A local average in the lattice gas with at most two particles to a bond on the prismatic pentagonal lattice

The infinite prismatic pentagonal lattice has sites A, B and C in each cell (x,y). The bonds are A–B, A–B(−1,0), A–C(0,−1), B–C, C–C(1,0) and their translates, where a bare letter means cell 0. Each site holds n = 0 to 2 particles, and cᵢⱼ is 1 if nᵢ + nⱼ > 2 and otherwise 0. The Boltzmann weight has a factor (1 − cᵢⱼ) for each bond. Bound ⟨nᵢ⟩ on site C, averaged over the lattice's symmetries, in any periodic Gibbs state.

Bounds are rounded outwards (lower ones down, upper ones up), and the gaps between them come from the printed numbers.

Averaging over lattice symmetries keeps a state Gibbs. In a Gibbs state any finite set of free sites has Boltzmann probabilities given its boundary (the Dobrushin–Lanford–Ruelle equations), but the boundary's distribution is unknown. So any quantity's average lies between its least and greatest conditional mean, and terms that average to zero by symmetry may be added to it first. The tables give these conditional means, with one boundary state for each distinct row of means, and in each ⟨X⟩ is the wanted average. Boundary states that break an exclusion, or leave the free sites no allowed state, cannot occur and are left out.

Let site 0 = C be free, with the boundary 1 = A(0,1), 2 = B, 3 = C(1,0), 4 = C(−1,0). Take X = n₀ and Y = (n₃ + n₄)/2. By symmetry ⟨X⟩ = ⟨Y⟩.
boundary | odds 0:1:2 | X | Y | X − (X − Y) | X − (1/3)(X − Y)
0000 | 1:1:1 | 1 | 0 | 0 | 2/3
0001 | 1:1:0 | 1/2 | 1/2 | 0.500 | 0.500
0002 | 1:0:0 | 0 | 1 | 1.000 | 0.333
0011 | 1:1:0 | 1/2 | 1 | 1.000 | 2/3
0012 | 1:0:0 | 0 | 3/2 | 1.500 | 0.500
0022 | 1:0:0 | 0 | 2 | 2.000 | 2/3
0100 | 1:1:0 | 1/2 | 0 | 0 | 0.333
0200 | 1:0:0 | 0 | 0 | 0 | 0
0201 | 1:0:0 | 0 | 1/2 | 0.500 | 0.167
X − (X − Y) is least at 0000, 0100 and 0200, so ⟨X⟩ ≥ 0. X − (1/3)(X − Y) is greatest at 0000, 0011 and 0022, so ⟨X⟩ ≤ 2/3.

Using every such identity gives a linear program for the boundary states' probabilities. Each row below adds one set of free sites, which replaces any that it contains. Gaps are relative to |⟨nᵢ⟩|, which is 0.468 at the last row's midpoint.
region added | unknowns | ⟨nᵢ⟩ ≥ | ⟨nᵢ⟩ ≤ | gap | time
each single site | 54 | 0.299 | 0.667 | 79% | <0.01 s
B(−1,0), A | 81 | 0.421 | 0.667 | 53% | <0.01 s
C(0,−1), A | 180 | 0.444 | 0.524 | 17% | 0.01 s
C, C(1,0) | 396 | 0.450 | 0.489 | 8.3% | 0.05 s
A, B, A(1,0) | 441 | 0.453 | 0.482 | 6.2% | 0.08 s
B(0,−1), C(0,−1), A | 522 | 0.454 | 0.481 | 5.8% | 0.1 s
C(0,−1), A, B, A(1,0) | 1,161 | 0.462 | 0.476 | 3.0% | 1 s
C(0,−1), C(1,−1), A, B, A(1,0) | 1,350 | 0.4625 | 0.4722 | 2.1% | 2 s
C(1,−1), A, B, A(1,0), B(1,0), A(2,0) | 2,106 | 0.4638 | 0.4718 | 1.7% | 18 s

In row 4, the range is [0.000, 0.667] from one region and its own symmetries alone, [0.390, 0.582] with identities between single sites and [0.441, 0.513] with those between pairs. Using translations as the only lattice symmetry gives [0.421, 0.501]. The largest shifts, in total variation, that each neighbour alone can cause in a site's distribution sum to as much as 4×2/3 ≈ 2.67, so Dobrushin's criterion does not apply. With an added weight w^(nᵢ) for each site, row 4 gives [0.412, 0.441] at w = 4/5, [0.427, 0.460] at w = 7/8, [0.474, 0.517] at w = 8/7 and [0.490, 0.537] at w = 5/4.